Intermediate Hamiltonians for a Gaussian shell in two dimensions

In the continuum in two dimensions, H = −∇² + V(r) (ħ = 1, mass ½), with V(r) = −10e^(−(r − 5)²). Bound the lowest level E with m = 0 and with |m| = 1, by splitting off a solvable Coulomb Hamiltonian H₀ and projecting the rest on N functions. Errors, in brackets, are relative to the binding energy.

Bounds are rounded outwards (lower ones down, upper ones up), and the Sturmians' κ and Z in the safe direction. Errors come from the printed numbers.

Write H = H₀ + W with W > 0. By Cauchy–Schwarz, W ≥ Σ|i⟩(B⁻¹)ᵢⱼ⟨j| for any N functions, where Bᵢⱼ = ⟨i|1/W|j⟩. Bazley takes H₀'s lowest eigenstates, so the levels are bounded below by those of an N×N matrix, but capped at the first level of H₀ that is left out. Ritz's upper bound uses ⟨i|W|j⟩ in place of B⁻¹. Integrals and eigenvalues are enclosed in interval arithmetic, and errors are measured from the middle of a validated node count's interval. The tables give that matrix's lowest eigenvalue, the cap, and the resulting bounds.

For m = 0, −7.226 < E < −7.225, and the next level is between −2.555 and −2.554. The base potential −54/r leaves W = 54/r − 10e^(−(r − 5)²). H₀'s levels begin −2916, −324 and −116.64, and its first two reduced radial functions are √r e^(−54r) and (1 − 36r)√r e^(−18r). In the first, ⟨1/W⟩ ≈ 0.000342936, whose inverse 2916.00 replaces ⟨W⟩ ≈ 5832.00. For N = 2, with normalized functions, B ≈ [[0.000342936, −0.000111372], [−0.000111372, 0.00240055]] and B⁻¹ ≈ [[2960.60, 137.355], [137.355, 422.944]].
N | matrix's lowest | cap | lower | Ritz | lower, next level
1 | 0.000 | −324 | −324 (4380%) | 2917 (40500%) | −324 (12600%)
2 | −68.24 | −116.64 | −117 (1520%) | 74.7 (1130%) | −117 (4480%)
3 | −68.27 | −2916/49 | −68.3 (845%) | 13.6 (288%) | −59.6 (2230%)
4 | −68.27 | −36 | −68.3 (845%) | 4.3 (160%) | −36.0 (1310%)
6 | −68.27 | −2916/169 | −68.3 (845%) | 0.86 (112%) | −17.3 (577%)
The cap sets the lower bound on E at N = 1 and 2.

Bound Coulomb states are not complete, but the Sturmians Sₙ, which are √r e^(−κr) times Laguerre polynomials orthonormal in the weight 1/r, are. With a base −Z/r, they make H₀ + κ² diagonal, with entries 2κ(n + 0.5) − Z for n = 0, 1, …. Projecting W on Sₙ/r then proves E ≥ −κ² if that diagonal plus B⁻¹ is positive, and no omitted entry is negative. Any Z ≥ 51 keeps W positive, and Z is taken about as large as the omitted entries allow. The Ritz column uses its own κ, at which −κ² is its result. For N = 1, κ = 18 and Z = 54 give the entries −36 and 0, and B⁻¹ ≈ 54.0000 lifts the first to 18. For N = 2, κ = 10.8 and Z = 54 give the entries −43.2, −21.6 and 0. Then B ≈ [[0.01851852, −1.89×10⁻¹⁴], [−1.89×10⁻¹⁴, 0.01851852]], and the sum [[10.8000, 5.5×10⁻¹¹], [5.5×10⁻¹¹, 32.4000]] has determinant 350.
N | κ | Z | lower | Sturmian Ritz | time
1 | 18 | 54 | −324 (4380%) | none found | 40 ms
2 | 10.8 | 54 | −117 (1520%) | −0.68 (91%) | 0.2 s
3 | 7.72 | 54 | −59.6 (725%) | −1.27 (82%) | 0.4 s
4 | 6 | 54 | −36.0 (398%) | −2.07 (71%) | 0.8 s
6 | 4.16 | 54 | −17.4 (141%) | −4.00 (45%) | 1.1 s
From below, three Sturmians beat the best result with six bound states.

For |m| = 1, −7.185 < E < −7.184, and the next level is between −2.510 and −2.509. With the base −54/r, H₀'s levels begin −324, −116.64 and −2916/49, and its first two reduced radial functions are r^(3/2) e^(−18r) and (1 − 36r/5)r^(3/2) e^(−54r/5). In the first, ⟨1/W⟩ ≈ 0.002057613, whose inverse 486.000 replaces ⟨W⟩ ≈ 648.000. For N = 2, with normalized functions, B ≈ [[0.00205761, −0.000758215], [−0.000758215, 0.00617284]] and B⁻¹ ≈ [[509.041, 62.5259], [62.5259, 169.680]].
N | matrix's lowest | cap | lower | Ritz | lower, next level
1 | 162.0 | −116.64 | −117 (1530%) | 325 (4620%) | −117 (4560%)
2 | 28.13 | −2916/49 | −59.6 (730%) | 35.7 (597%) | −59.6 (2270%)
3 | 8.77 | −36 | −36.0 (401%) | 10.4 (245%) | −36.0 (1330%)
4 | 3.63 | −2916/121 | −24.1 (235%) | 4.1 (157%) | −24.1 (860%)
6 | 0.865 | −12.96 | −12.96 (80%) | 1.01 (114%) | −13.0 (418%)
The cap sets the lower bound on E at N = 1, 2, 3, 4 and 6.

With Sturmians, the entries are 2κ(n + 1.5) − Z. For N = 1, κ = 10.8 and Z = 54 give the entries −21.6 and 0, and B⁻¹ ≈ 54.0000 lifts the first to 32. For N = 2, κ = 7.72 and Z = 54 give the entries −30.84, −15.4 and 0.04. Then B ≈ [[0.01851852, −1.2430×10⁻¹²], [−1.2430×10⁻¹², 0.01851852]], and the sum [[23.1600, 3.625×10⁻⁹], [3.625×10⁻⁹, 38.6000]] has determinant 890.
N | κ | Z | lower | Sturmian Ritz | time
1 | 10.8 | 54 | −117 (1530%) | none found | 50 ms
2 | 7.72 | 54 | −59.6 (730%) | −1.18 (84%) | 0.2 s
3 | 6 | 54 | −36.0 (401%) | −1.98 (72%) | 0.4 s
4 | 4.91 | 54 | −24.2 (237%) | −2.89 (60%) | 0.5 s
6 | 3.6 | 54 | −12.96 (80%) | −4.92 (32%) | 1.1 s
From below, these Sturmians don't beat the best result with six bound states.

Where the rounded working above lands on a short decimal, the bound is taken one unit further out, to allow for the digits not shown.